Contact forces on a line: energy bounds for AAB, AAAB, AAAAB and AAAAAB with masses 1 : 2

Particles on a continuous line, at zero total momentum, have H = Σpᵢ²/2mᵢ − Σgᵢⱼ δ(xᵢ − xⱼ), with ħ = 1, masses m_A = 1 and m_B = 2, and couplings g_AA = 3 and g_AB = 4. Like particles are bosons. Bound the bottom E of the spectrum of AAB, AAAB, AAAAB and AAAAAB, and test its stability.

Bounds given as decimals are rounded outwards (lower ones down, upper ones up), and decimal values of ε down. Percentages come from the printed numbers.

Pairs. If the kinetic energy is shared out as Σaᵢⱼpᵢⱼ², with pᵢⱼ conjugate to xᵢ − xⱼ, each attractive pair contributes at least −g²/4a. With μ the reduced mass, the naive a = 1/[2μ(N − 1)], for N particles, drops the pairs' overall motion, and Hall and Post's a = (mᵢ + mⱼ)/(2μΣm) does not. Their optimized version also mixes spectators' momenta into each pᵢⱼ (particles are numbered alphabetically). Percentages are gaps to the best upper bound, relative to its size.
For AAB, the attractive pairs AA and AB get a = (1/2, 3/8) and E ≥ −9/2 + 2 × (−32/3) = −155/6 (54%), or a = (1/2, 9/16) and E ≥ −9/2 + 2 × (−64/9) = −337/18 (11%). Optimizing gained nothing, once the mixing was rounded to simple fractions.
For AAAB, the attractive pairs AA and AB get a = (1/3, 1/4) and E ≥ 3 × (−27/4) + 3 × (−16) = −273/4 (86%), or a = (2/5, 9/20) and E ≥ 3 × (−45/8) + 3 × (−80/9) = −1045/24 (19%). Optimizing gained nothing, once the mixing was rounded to simple fractions.
For AAAAB, the attractive pairs AA and AB get a = (1/4, 3/16) and E ≥ 6 × (−9) + 4 × (−64/3) = −418/3 (107%), or a = (1/3, 3/8) and E ≥ 6 × (−27/4) + 4 × (−32/3) = −499/6 (24%). Optimizing gained nothing, once the mixing was rounded to simple fractions.
For AAAAAB, the attractive pairs AA and AB get a = (1/5, 3/20) and E ≥ 10 × (−45/4) + 5 × (−80/3) = −1475/6 (122%), or a = (2/7, 9/28) and E ≥ 10 × (−63/8) + 5 × (−112/9) = −5075/36 (27%). Optimizing gained nothing, once the mixing was rounded to simple fractions.

Orderings. Cut space into the orderings of the particles, and split each contact's g into shares y and y′ for the two orderings that meet there. In one ordering, give the particles numbers u that step up by y from left to right. Completing the squares |∂ᵢΨ + 2mᵢuᵢΨ|², with Σmu shifted to 0, absorbs those shares and leaves the energy ε = −2[Σmu² − (Σmu)²/Σm], so E ≥ min ε. One choice is y = g/2. Another is Barta's, 2mᵢuᵢ = −∂ᵢ ln ψ for ψ = exp(−Σκᵢⱼ|xᵢ − xⱼ|) with κ = μg, and then ε is ψ's local energy. Mirror images are counted together.
For AAB, κ = 3/2 (AA) and 8/3 (AB).
ordering | ε for y = g/2 | 2mu from ψ | its ε
AAB | −139/8 | −25/6, −7/6, 16/3 | −593/36
ABA | −16 | −25/6, 0, 25/6 | −625/36
Halving is limited by AAB, where u = (0, 3/2, 7/2) and E ≥ −2[107/4 − (17/2)²/4] = −139/8 (3.3%). Barta's choice is limited by ABA, and gives E ≥ −625/36 (3.2%).
For AAAB, κ = 3/2 (AA) and 8/3 (AB).
ordering | ε for y = g/2 | 2mu from ψ | its ε
AAAB | −192/5 | −17/3, −8/3, 1/3, 8 | −107/3
AABA | −178/5 | −17/3, −8/3, 8/3, 17/3 | −337/9
Halving is limited by AAAB, where u = (0, 3/2, 3, 5) and E ≥ −2[245/4 − (29/2)²/5] = −192/5 (4.6%). Barta's choice is limited by AABA, and gives E ≥ −337/9 (2.0%).
For AAAAB, κ = 3/2 (AA) and 8/3 (AB).
ordering | ε for y = g/2 | 2mu from ψ | its ε
AAAAB | −212/3 | −43/6, −25/6, −7/6, 11/6, 32/3 | −391/6
AAABA | −797/12 | −43/6, −25/6, −7/6, 16/3, 43/6 | −407/6
AABAA | −65 | −43/6, −25/6, 0, 25/6, 43/6 | −1237/18
Halving is limited by AAAAB, where u = (0, 3/2, 3, 9/2, 13/2) and E ≥ −2[116 − 22²/6] = −212/3 (5.1%). Barta's choice is limited by AABAA, and gives E ≥ −1237/18 (2.2%).
For AAAAAB, κ = 3/2 (AA) and 8/3 (AB).
ordering | ε for y = g/2 | 2mu from ψ | its ε
AAAAAB | −815/7 | −26/3, −17/3, −8/3, 1/3, 10/3, 40/3 | −965/9
AAAABA | −775/7 | −26/3, −17/3, −8/3, 1/3, 8, 26/3 | −997/9
AAABAA | −755/7 | −26/3, −17/3, −8/3, 8/3, 17/3, 26/3 | −1013/9
Halving is limited by AAAAAB, where u = (0, 3/2, 3, 9/2, 6, 8) and E ≥ −2[391/2 − 31²/7] = −815/7 (5.2%). Barta's choice is limited by AAABAA, and gives E ≥ −1013/9 (1.7%).

Best shares. Maximizing min ε, with y + y′ ≥ g at each contact, is a convex problem, whose solution is rounded here. The last column compares its multipliers with the orderings' probabilities in the best one-term trial state shown below, each rounded so that they add up to 1. For AAB:
ordering | y | ε | probability
AAB | 1.5, 1.949 | −16.82 | 0.603 / 0.610
ABA | 2.051, 2.051 | −16.83 | 0.397 / 0.390
So E ≥ −16.83, and with six decimals in y, E ≥ −16.8221 (0.0095%, 0.05 s).
For AAAB:
ordering | y | ε | probability
AAAB | 1.5, 1.5, 1.898 | −36.72 | 0.405 / 0.409
AABA | 1.5, 2, 2.102 | −36.72 | 0.595 / 0.591
So E ≥ −36.72, and with six decimals in y, E ≥ −36.7155 (0.012%, 0.01 s).
For AAAAB:
ordering | y | ε | probability
AAAAB | 1.5, 1.5, 1.5, 1.847 | −67.27 | 0.293 / 0.302
AAABA | 1.5, 1.5, 1.949, 2.153 | −67.27 | 0.454 / 0.450
AABAA | 1.5, 2.051, 2.051, 1.5 | −67.27 | 0.253 / 0.248
So E ≥ −67.27, and with six decimals in y, E ≥ −67.2634 (0.011%, 0.02 s).
For AAAAAB:
ordering | y | ε | probability
AAAAAB | 1.5, 1.5, 1.5, 1.5, 1.796 | −110.8 | 0.222 / 0.231
AAAABA | 1.5, 1.5, 1.5, 1.898, 2.204 | −110.8 | 0.356 / 0.356
AAABAA | 1.5, 1.5, 2, 2.102, 1.5 | −110.8 | 0.422 / 0.413
So E ≥ −110.8, and with six decimals in y, E ≥ −110.716 (0.012%, 0.02 s).

Upper bounds. The state exp(−Σ c × gap between neighbours) is continuous if each rate c depends only on the two groups that the gap separates, and an ordering then has weight Π1/c, as does its mirror image.
For AAB, ψ has c = 25/6 (A|AB) and 16/3 (B|AA), and the weighted mean of its ε gives E ≤ −16.81. A sum of six such terms gives −16.8205 (0.09 s).
For AAAB, ψ has c = 17/3 (A|AAB), 8 (B|AAA) and 25/3 (AA|AB), and the weighted mean of its ε gives E ≤ −1505/41. Rates (5.6, 8.1, 8.3) give −36.7088, and a sum of six such terms gives −36.7111 (0.1 s).
For AAAAB, ψ has c = 43/6 (A|AAAB), 32/3 (B|AAAA), 34/3 (AA|AAB) and 25/2 (AB|AAA), and the weighted mean of its ε gives E ≤ −67.24. A sum of six such terms gives −67.2560 (0.6 s).
For AAAAAB, ψ has c = 26/3 (A|AAAAB), 40/3 (B|AAAAA), 43/3 (AA|AAAB), 50/3 (AB|AAAA) and 17 (AAA|AAB), and the weighted mean of its ε gives E ≤ −110.6. A sum of six such terms gives −110.703 (0.2 s).

Result. The same method bounds the fragments, whose energies are the break-up thresholds. For AAB, −16.8221 ≤ E ≤ −16.8205. The thresholds obey E(AB) ≥ −16/3 and E(AA) ≥ −9/4, so AAB is stable by at least 11. For AAAB, −36.7155 ≤ E ≤ −36.7111. The thresholds obey E(AAB) ≥ −16.8221, E(AAA) ≥ −9.0000 and E(AB) + E(AA) ≥ −7.5834, so AAAB is stable by at least 19. For AAAAB, −67.2634 ≤ E ≤ −67.2560. The thresholds obey E(AAAB) ≥ −36.7155, E(AAAA) ≥ −22.5000, E(AAB) + E(AA) ≥ −19.0721 and E(AAA) + E(AB) ≥ −14.3334, so AAAAB is stable by at least 30. For AAAAAB, −110.716 ≤ E ≤ −110.703. The thresholds obey E(AAAAB) ≥ −67.264, E(AAAAA) ≥ −45.000, E(AAAB) + E(AA) ≥ −38.966 and E(AAAA) + E(AB) ≥ −27.834, and the rest are no lower than the last, so AAAAAB is stable by at least 43.